Order of two Bloch levels at R in a tetragonal lattice with space group P422

A particle in the infinite continuum has H = −∇² + V, with

V = −0.2 C₁ − 0.2 C₂ + 0.1 C₃
C₁ = cos x + cos y
C₂ = cos z
C₃ = sin 2x sin y sin z − sin x sin 2y sin z

The coordinates are the phases bᵢ·r of the cell's reciprocal basis, so ∇² = ∂x² + ∂y² + 1.5∂z², with energies in units of ħ²b₁²/2m. Reciprocal vectors G = (h, j, l) have integer entries, and |G|² = h² + j² + 1.5l².

At Bloch vector k = (1/2, 0, 1/2), sector A is even under (x, y, z) → (−x, y, −z), and odd under (−x, −y, z). Sector B is even under (−x, −y, z) and (−x, y, −z). Bound their lowest levels, E_A and E_B, and Δ = E_B − E_A.

Bounds are rounded outwards (lower ones down, upper ones up), and each term in a sum's upper bound is rounded up. Percentages, and bounds on Δ for this V, come from the printed numbers.

Term by term V ≥ −(0.2×2 + 0.2×1 + 0.1×2) = −0.8, and subdividing the cell proves V ≥ v = −0.601.

Sector A has symmetrized waves of kinetic energy 0.625, 1.625, 1.625, …, of which twelve are needed.

function | kinetic energy t | mean square
f₁ = sin(x/2) sin(z/2) | 0.625 | 1/4
f₂ = sin(x/2) cos y sin(z/2) | 1.625 | 1/8
f₃ = sin(3x/2) sin(z/2) | 2.625 | 1/4
f₄ = cos(3x/2) sin y cos(z/2) | 3.625 | 1/8
f₅ = sin(x/2) sin(3z/2) | 3.625 | 1/4
f₆ = cos(x/2) sin 2y cos(z/2) | 4.625 | 1/8
f₇ = cos(3x/2) sin 2y cos(z/2) | 6.625 | 1/8
f₈ = cos(3x/2) sin y cos(3z/2) | 6.625 | 1/8
f₉ = cos(5x/2) sin y cos(z/2) | 7.625 | 1/8
f₁₀ = cos(x/2) sin 2y cos(3z/2) | 7.625 | 1/8
f₁₁ = cos(3x/2) sin 2y cos(3z/2) | 9.625 | 1/8
f₁₂ = cos(5x/2) sin y cos(3z/2) | 10.625 | 1/8

C₁f₁ = −(1/2) f₁ + f₂ + (1/2) f₃
C₂f₁ = −(1/2) f₁ + (1/2) f₅
C₃f₁ = (1/4) f₄ − (1/4) f₆ + (1/4) f₇ − (1/4) f₈ − (1/4) f₉ + (1/4) f₁₀ − (1/4) f₁₁ + (1/4) f₁₂
Vf₁ = 0.2 f₁ − 0.2 f₂ − 0.1 f₃ + 0.025 f₄ − 0.1 f₅ − 0.025 f₆ + 0.025 f₇ − 0.025 f₈ − 0.025 f₉ + 0.025 f₁₀ − 0.025 f₁₁ + 0.025 f₁₂

So f₁ has energy θ = 0.625 + 0.2 = 0.825, and squared couplings (after normalization) w₂ = 0.2²/2 = 0.02, w₃ = 0.1² = 0.01, w₄ = 0.025²/2 = 0.0003125, w₅ = 0.1² = 0.01, w₆ = 0.025²/2 = 0.0003125, w₇ = 0.025²/2 = 0.0003125, w₈ = 0.025²/2 = 0.0003125, w₉ = 0.025²/2 = 0.0003125, w₁₀ = 0.025²/2 = 0.0003125, w₁₁ = 0.025²/2 = 0.0003125 and w₁₂ = 0.025²/2 = 0.0003125. Orthogonal to f₁, H ≥ t + v ≥ 1.625 − 0.601 = 1.024. By the Schur complement, any E below 1.024 with Σ w/(t + v − E) ≤ θ − E is a lower bound. At E = 0.741 the sum is 0.02/0.283 + 0.01/1.283 + 0.0103125/2.283 + 0.0003125/3.283 + 0.000625/5.283 + 0.000625/6.283 + 0.0003125/8.283 + 0.0003125/9.283 ≤ 0.0707 + 0.0078 + 0.0046 + 0.0001 + 0.0002 + 0.0001 + 0.0001 + 0.0001 = 0.0837, and θ − E = 0.084, so E_A ≥ 0.741. Temple's inequality, with variance Σw = 0.0425 and the second level at least 1.024, gives 0.825 − 0.0425/0.199 ≥ 0.611. V averages 0.2 in f₂, so f₁ + u f₂ has energy (0.825 − 0.2 u + 0.9125 u²)/(1 + 0.5 u²), and u = 0.2 gives E_A ≤ 0.806.

Sector B starts at t = 0.625, 1.625, 1.625, …, of which twelve are needed.

function | t | mean square
g₁ = cos(x/2) cos(z/2) | 0.625 | 1/4
g₂ = cos(x/2) cos y cos(z/2) | 1.625 | 1/8
g₃ = cos(3x/2) cos(z/2) | 2.625 | 1/4
g₄ = sin(3x/2) sin y sin(z/2) | 3.625 | 1/8
g₅ = cos(x/2) cos(3z/2) | 3.625 | 1/4
g₆ = sin(x/2) sin 2y sin(z/2) | 4.625 | 1/8
g₇ = sin(3x/2) sin 2y sin(z/2) | 6.625 | 1/8
g₈ = sin(3x/2) sin y sin(3z/2) | 6.625 | 1/8
g₉ = sin(5x/2) sin y sin(z/2) | 7.625 | 1/8
g₁₀ = sin(x/2) sin 2y sin(3z/2) | 7.625 | 1/8
g₁₁ = sin(3x/2) sin 2y sin(3z/2) | 9.625 | 1/8
g₁₂ = sin(5x/2) sin y sin(3z/2) | 10.625 | 1/8

C₁g₁ = (1/2) g₁ + g₂ + (1/2) g₃
C₂g₁ = (1/2) g₁ + (1/2) g₅
C₃g₁ = (1/4) g₄ − (1/4) g₆ − (1/4) g₇ + (1/4) g₈ + (1/4) g₉ − (1/4) g₁₀ − (1/4) g₁₁ + (1/4) g₁₂
Vg₁ = −0.2 g₁ − 0.2 g₂ − 0.1 g₃ + 0.025 g₄ − 0.1 g₅ − 0.025 g₆ − 0.025 g₇ + 0.025 g₈ + 0.025 g₉ − 0.025 g₁₀ − 0.025 g₁₁ + 0.025 g₁₂

Here θ = 0.625 − 0.2 = 0.425, and w₂ = 0.2²/2 = 0.02, w₃ = 0.1² = 0.01, w₄ = 0.025²/2 = 0.0003125, w₅ = 0.1² = 0.01, w₆ = 0.025²/2 = 0.0003125, w₇ = 0.025²/2 = 0.0003125, w₈ = 0.025²/2 = 0.0003125, w₉ = 0.025²/2 = 0.0003125, w₁₀ = 0.025²/2 = 0.0003125, w₁₁ = 0.025²/2 = 0.0003125 and w₁₂ = 0.025²/2 = 0.0003125. E must stay below 1.625 − 0.601 = 1.024. At E = 0.383 the sum is 0.02/0.641 + 0.01/1.641 + 0.0103125/2.641 + 0.0003125/3.641 + 0.000625/5.641 + 0.000625/6.641 + 0.0003125/8.641 + 0.0003125/9.641 ≤ 0.0313 + 0.0061 + 0.0040 + 0.0001 + 0.0002 + 0.0001 + 0.0001 + 0.0001 = 0.0420, and θ − E = 0.042, so E_B ≥ 0.383. Temple's inequality, with variance Σw = 0.0425, gives 0.425 − 0.0425/0.599 ≥ 0.354. V averages −0.2 in g₂, so g₁ + u g₂ has energy (0.425 − 0.2 u + 0.7125 u²)/(1 + 0.5 u²), and u = 0.2 gives E_B ≤ 0.406.

So far −0.423 ≤ Δ ≤ −0.335, which already puts B lower. Now let P project on a sector's n functions of least kinetic energy, listed above or not. Ritz's upper bound ignores the rest. Schur's lower bound keeps the couplings to them, but lowers V to −0.601 among them. Aronszajn's lowers W = V + 0.601 ≥ 0 to WP(PWP)⁻¹PW, and also bounds the second level, which Temple's inequality needs.

sector | n | Ritz (upper) | Schur | Aronszajn | Temple | (upper − best lower)/splitting | time
A | 1 | 0.825 | 0.741 | 0.747 | 0.611 | 20% | 5 ms
A | 3 | 0.806 | 0.792 | 0.792 | 0.767 | 3.5% | 5 ms
A | 7 | 0.79666 | 0.79602 | 0.79602 | 0.79164 | 0.16% | 6 ms
A | 17 | 0.79627 | 0.79609 | 0.79609 | 0.79415 | 0.045% | 8 ms
A | 41 | 0.79610540 | 0.79610468 | 0.79610468 | 0.79609010 | 0.00018% | 13 ms
B | 1 | 0.425 | 0.383 | 0.387 | 0.354 | 9.5% | 3 ms
B | 3 | 0.406 | 0.395 | 0.395 | 0.383 | 2.8% | 3 ms
B | 7 | 0.39744 | 0.39696 | 0.39697 | 0.39502 | 0.12% | 4 ms
B | 17 | 0.39716 | 0.39700 | 0.39700 | 0.39602 | 0.040% | 5 ms
B | 41 | 0.39701313 | 0.39701253 | 0.39701253 | 0.39700521 | 0.00015% | 8 ms

Hence −0.39909287 ≤ Δ ≤ −0.39909155, and B is lower. Among all the levels at this k (uncertified), E_A is band 4 and E_B is band 1.

First-order perturbation theory gives Δ = −0.4. Second order gives 0.825 − 0.02/1 − 0.01/2 − 0.0103125/3 − 0.0003125/4 − 0.000625/6 − 0.000625/7 − 0.0003125/9 − 0.0003125/10 ≈ 0.796225 for A, which is provably too high, by about 0.030% of |Δ|. For B it gives 0.425 − 0.02/1 − 0.01/2 − 0.0103125/3 − 0.0003125/4 − 0.000625/6 − 0.000625/7 − 0.0003125/9 − 0.0003125/10 ≈ 0.396225, which is provably too low, by about 0.20% of |Δ|.

By Hellmann–Feynman, ⟨C⟩ is a level's slope in that term's amplitude. The means in the converged states are uncertified, and the last column is proved.

term | mean in f₁ | in state A | in g₁ | in state B | Δ without the term
C₁ | −1/2 | −0.25 | 1/2 | 0.74 | [−0.200, −0.199]
C₂ | −1/2 | −0.46 | 1/2 | 0.53 | [−0.200, −0.199]
C₃ | 0 | −0.01 | 0 | −0.01 | [−0.400, −0.399]